Whole electrons as constraints: PS₂⁻ as the P–S1 bond stretches, (6e, 5o)

The model geometry is C2v, with these bond lengths in Å: each P–S 1.99. Angle: S1–P–S2 116°. From there P–S1 is set to r = 1.99, 4, 5 and 6.4 Å, the pieces moving rigidly. At each point H is the Coulomb Hamiltonian of 6 electrons in the 5 active orbitals of a ¹A′ CASSCF/cc-pVDZ solution, with 21 inner orbitals (18 a′, 3 a″) kept full. This finite model is defined by its integrals in double precision, and its lower bounds say nothing about the continuum.

The active orbitals are rotated to diagonalize their Löwdin population on one side of the bond, A (S1), assigned to A if that exceeds ½, and made natural within each side. At 6.4 Å, A has orbitals 1 and 2 of these (Cs labels):
1 (a′): S1 3p
2 (a″): S1 3pπ
3 (a″): π(P–S2); S2 3p 80%, P 3p 19%
4 (a″): π*(P–S2); P 3p 80%, S2 3p 19%
5 (a′): in-plane π*(P–S2); P 3p 80%, S2 3p 19%

E(r) is H's lowest singlet eigenvalue, in millihartree (mEh) from −1135.914 hartree, and the stretching energy is E(6.4 Å) − E(1.99 Å). Do the density-matrix lower bounds share out fractions of an electron, and what does it buy to forbid that?

Energy bounds are rounded outwards (lower ones down, upper ones up). The gaps and percentages that follow come from the printed numbers, and are rounded up where marked ≤.

⟨H⟩ is linear in the one- and two-electron density matrices (the moments), so its minimum under conditions that every state obeys is a lower bound, here certified in interval arithmetic. The minimizing moments are called the optimum. With annihilators a, occupations n = a†a and their total N, ⟨B†B⟩ ≥ 0 for any linear combination B of monomials aa (D), a†a† (Q) or a†a (G). For aaa (T1) or a†aa (T2), the three-electron terms cancel in ⟨B†B + BB†⟩ ≥ 0. The moments are spin-invariant, and obey the sum rules ⟨X(N − 6)⟩ = ⟨XS_z⟩ = 0 for X = 1 or a†a.

A count K, meaning a sum of occupations with integer coefficients, has integer eigenvalues, so ⟨(K − j)(K − j − 1)⟩ ≥ 0 for every whole j. This cut is linear in the moments. It says that if ⟨K⟩ has the fractional part f, then K's variance is at least f(1 − f), where G only asks for 0.

Full CI gives a numerically exact trial state Ψ, and a stretching energy of 131.431 mEh. Each lower bound below is followed by its gap to the trial energy, as a share of that. N_A counts the active electrons on A, and is listed by its mean and variance (rounded and uncertified). A ! marks a variance that no state could have.
r | E ≤ | N_A in Ψ | E ≥ by DQG | its N_A | E ≥ by DQG+T1+T2 | its N_A
1.99 Å | 0.015 | 2.584, 0.562 | −1.186 (0.91%) | 2.582, 0.550 | −0.065 (0.061%) | 2.584, 0.560
4 Å | 122.353 | 2.148, 0.129 | 101.4 (16%) | 2.355, 0.045 ! | 105.23 (13%) | 2.346, 0.041 !
5 Å | 130.186 | 2.010, 0.010 | 103.9 (20%) | 2.336, 0.004 ! | 105.5 (19%) | 2.328, 0.003 !
6.4 Å | 131.446 | 2.000, 0.000 | 100.8 (23%) | 2.347, 0.001 ! | 102.2 (22%) | 2.339, 0.000 !
So at 6.4 Å, DQG and DQG+T1+T2 share the charge between the sides as no state or mixture of states could.

At 6.4 Å, Ψ has the leading weights |11211⟩ 1.00 (digits are occupations), and the mean occupations 1.00, 1.00, 2.00, 1.00, 1.00. The DQG optimum has 1.16, 1.19, 1.97, 0.82, 0.87. A search over coefficients 0 and ±1 now adds, one at a time, cuts that are violated by over 0.001 (n with no arrow counts both spins). Each line describes the optimum under the cuts above it, only the first few are shown, and a sum marked ≈ was taken before rounding. From DQG, each line's cut is the best of up to six tried, except an opening one for N_A.

From DQG, where E ≥ 100.8:
K = N_A = n₁ + n₂ has the mean 1.156 + 1.192 ≈ 2.347 and, from its terms' variances and covariances, the variance 0.131 + 0.155 + 2(−0.142) ≈ 0.001, below 0.347×0.653 = 0.227 (in Ψ, 2.000 and 0.000). Imposing ⟨(K − 2)(K − 3)⟩ ≥ 0 gives E ≥ 131.443, with 99.99% of the gap closed.

From DQG+T1+T2, where E ≥ 102.2:
K = N_A = n₁ + n₂ has the mean 2.339 and the variance 0.000, below 0.339×0.661 = 0.224 (in Ψ, 2.000 and 0.000). Imposing ⟨(K − 2)(K − 3)⟩ ≥ 0 gives E ≥ 131.444, with 99.99% of the gap closed.

At 4 Å, the orbitals are 1 [S1 3p, a′], 2 [S1 3pπ, a″], 3 [π(P–S2), a″], 4 [π*(P–S2), a″] and 5 [in-plane π*(P–S2), a′], with the first 2 on A. Ψ has the leading weights |11211⟩ 0.849, |21210⟩ 0.142, |12201⟩ 0.0062, |01212⟩ 0.0012, and the mean occupations 1.14, 1.01, 2.00, 0.99, 0.86. The DQG optimum has 1.21, 1.15, 1.98, 0.86, 0.80.

From DQG, where E ≥ 101.4:
K = N_A = n₁ + n₂ has the mean 1.210 + 1.145 ≈ 2.355 and, from its terms' variances and covariances, the variance 0.167 + 0.125 + 2(−0.123) ≈ 0.045, below 0.355×0.645 = 0.229 (in Ψ, 2.148 and 0.129). Imposing ⟨(K − 2)(K − 3)⟩ ≥ 0 gives E ≥ 119.81, with 88% of the gap closed.
K = n₁ + n₅ has the mean 2.0014 and the variance 0.0003, below 0.0014×0.9986 = 0.0014 (in Ψ, 2.0002 and 0.0007). Imposing ⟨(K − 2)(K − 3)⟩ ≥ 0 gains next to nothing.

From DQG+T1+T2, where E ≥ 105.23:
K = N_A = n₁ + n₂ has the mean 2.346 and the variance 0.041, below 0.346×0.654 = 0.226 (in Ψ, 2.148 and 0.129). Imposing ⟨(K − 2)(K − 3)⟩ ≥ 0 gives E ≥ 121.244, with 94% of the gap closed.

The lower bounds after a few rounds of such cuts, with the share of each gap that the cut for N_A alone closes, and that all of them close (– if the search found none violated by over 0.001, or there was no gap):
r | DQG and cuts | N_A alone | all cuts | DQG+T1+T2 and cuts | N_A alone | all cuts
1.99 Å | −1.186 (0.91%) | – | – | −0.065 (0.061%) | – | –
4 Å | 119.81 (1.9%) | 88% (E ≥ 119.81) | 88% | 121.244 (0.84%) | 94% (E ≥ 121.244) | 94%
5 Å | 129.978 (0.16%) | 99.2% (E ≥ 129.978) | 99.2% | 130.117 (0.052%) | 99.7% (E ≥ 130.117) | 99.7%
6.4 Å | 131.443 (0.0023%) | 99.99% (E ≥ 131.443) | 99.99% | 131.444 (≤ 0.0016%) | 99.99% (E ≥ 131.444) | 99.99%

At 6.4 Å, DQG with cuts (0.1 s, the whole search included) is tighter than DQG+T1+T2 without (0.2 s). In this orbital space the stretching energy is at least 100.8 − 0.015 = 100.785 mEh by DQG, and at least 131.444 − 0.015 = 131.429 by DQG+T1+T2 and cuts.